Ground-state bootstrap of a Kerr oscillator with one-, three- and four-photon driving

A bosonic mode a has, with no cut-off on the number of quanta,
  H = a†²a² − 2a†a + 3(a† + a) + 0.25(a†³ + a³) − 0.25(a†⁴ + a⁴).
Bound its lowest eigenvalue E₀ on both sides.

Bounds, including derived ones, are rounded outwards (lower ones down, upper ones up). Widths and growth factors come from the printed numbers, and keep two significant digits.

Means are taken in a ground state, averaged over complex conjugation, so they are real. The equation of motion is
  [a, H] = −a†³ + 2a†a² + 0.75a†² − 2a + 3
For y(m, n) = ⟨a†ᵐaⁿ⟩, stationarity is the recursion
  n y(m + 3, n − 1) + 2(m − n) y(m + 1, n + 1) − m y(m − 1, n + 3) − 0.75n y(m + 2, n − 1) + 0.75m y(m − 1, n + 2) + 1.5n(n − 1) y(m + 2, n − 2) + (m − n)(m + n − 3) y(m, n) − 1.5m(m − 1) y(m − 2, n + 2) − 0.75n(n − 1) y(m + 1, n − 2) − 3n y(m, n − 1) + 3m y(m − 1, n) + 0.75m(m − 1) y(m − 2, n + 1) + n(n − 2)(n − 1) y(m + 1, n − 3) − m(m − 2)(m − 1) y(m − 3, n + 1) − 0.25n(n − 2)(n − 1) y(m, n − 3) + 0.25m(m − 2)(m − 1) y(m − 3, n) + 0.25n(n − 3)(n − 2)(n − 1) y(m, n − 4) − 0.25m(m − 3)(m − 2)(m − 1) y(m − 4, n) = 0
Some of its first cases, as ⟨[O, H]⟩ = 0, are
  O = a: −⟨a³⟩ + 2⟨a†a²⟩ + 0.75⟨a²⟩ − 2⟨a⟩ + 3 = 0
  O = a²: 2⟨a†a³⟩ + 1.5⟨a†a²⟩ − 5⟨a²⟩ + 7.5⟨a⟩ = 0
  O = a†a²: ⟨a⁵⟩ − 2⟨a†a⁴⟩ + 2⟨a†²a³⟩ − 0.75⟨a⁴⟩ + 1.5⟨a†a³⟩ − 3⟨a³⟩ − 1.5⟨a²⟩ + 6⟨a†a⟩ = 0
  O = a³: 6⟨a†a⁴⟩ − 3⟨a†²a³⟩ + 2.25⟨a†²a²⟩ − 9⟨a†a²⟩ + 9⟨a²⟩ + 4.5⟨a†a⟩ − 6⟨a⟩ + 1.5 = 0
No operator lowers the ground energy, so ⟨O†[H, O]⟩ ≥ 0:
  O = a: ⟨a⁴⟩ − 2⟨a†²a²⟩ − 0.75⟨a³⟩ + 2⟨a†a⟩ − 3⟨a⟩ ≥ 0
  O = a†: −⟨a⁴⟩ + 2⟨a†²a²⟩ + 0.75⟨a³⟩ + 2⟨a†a⟩ + 3⟨a⟩ − 2 ≥ 0
  O = a†a: 4⟨a⁴⟩ − 2.25⟨a³⟩ − 3⟨a⟩ ≥ 0
  O = a²: 2⟨a†a⁵⟩ − 4⟨a†³a³⟩ − 1.5⟨a†a⁴⟩ + 3⟨a⁴⟩ + 2⟨a†²a²⟩ − 1.5⟨a³⟩ − 6⟨a†a²⟩ ≥ 0
  O = a†²: −2⟨a†a⁵⟩ + 4⟨a†³a³⟩ + 1.5⟨a†a⁴⟩ − 7⟨a⁴⟩ + 22⟨a†²a²⟩ + 4.5⟨a³⟩ + 6⟨a†a²⟩ + 16⟨a†a⟩ + 12⟨a⟩ − 4 ≥ 0

For a short certificate, H equals −17.85 + v†Gv, where the positive pivots of G's Gaussian elimination show that it is a sum of squares:
  v = (a², a†a, a†², a, a†, 1), G = [0.3246, 0.3236, −0.25, 0.1238, 0.07669, −1.617; 0.3236, 0.4172, −0.3236, −0.15777, 0.04478, −2.414; −0.25, −0.3236, 0.2582, 0.17331, −0.01081, 1.998; 0.1238, −0.15777, 0.17331, 1.2672, 0.2662, 2.706; 0.07669, 0.04478, −0.01081, 0.2662, 0.1108, 0.27084; −1.617, −2.414, 1.998, 2.706, 0.27084, 17.2228], pivots ≈ 0.32, 0.095, 0.0072, 0.069, 0.0042, 0.025
So E₀ ≥ −17.85.

By themselves, squares O†O with O above degree 2 add nothing, since their leading terms can't cancel. They count in the rows that impose both ⟨O†O⟩ ≥ 0 and ⟨O†[H, O]⟩ ≥ 0. The table has the least and greatest ⟨H⟩ that the constraints allow, for all O up to a degree, from exactly checked semidefinite duals. The width between them is relative to 1.31, the best upper bound's gain over the best coherent state, whose energy is about −16.507.

constraints | free moments | lower | upper | width | seconds
squares only | 8 | −17.8155 | none | — | 0.01
both, degree 2 | 9 | −17.8155 | 0.40 | 14 | 0.03
both, degree 3 | 12 | −17.81308 | −11.11 | 5.1 | 0.06
both, degree 4 | 15 | −17.812254 | −17.787 | 0.019 | 0.1
both, degree 5 | 18 | −17.81222124 | −17.81222036 | 6.7×10⁻⁷ | 0.2

A trial state with 70 oscillator states gives E₀ ≤ −17.81222123. With constraints left out at degree 4, each bound's distance from the opposite end of the best interval, [−17.81222124, −17.81222123], grows by the factor in brackets:

restriction | lower | upper
O above degree 2 only annihilates | −17.8144 (×66) | −7.54 (×410)
O above degree 2 has at most one creation operator | −17.8137 (×45) | −8.73 (×360)
⟨O†[H, O]⟩ ≥ 0 only to degree 3, stationarity kept | −17.812278 (×1.7) | −17.762 (×2.0)
⟨O†O⟩ only to degree 3 | −17.81270 (×15) | −15.31 (×99)

With ⟨H⟩ at most the trial state's energy, the constraints bound other means, beside uncertified values.

mean of | certified at degree 4 | an optimum with squares only
a†a | [5.17514, 5.17520] | 5.17
a†²a² | [29.91261, 29.91345] | 29.90
a† + a | [−4.52072, −4.52063] | −4.52
a†² + a² | [10.62463, 10.62509] | 10.61

The best coherent state, rounded to a = −2.2, gives E₀ ≤ −16.491. The ratio ⟨a†²a²⟩/⟨a†a⟩² is in [1.1168, 1.1170], so the quanta are bunched. The variance of i(a† − a) is in [0.7251, 0.7258], below the vacuum's 1.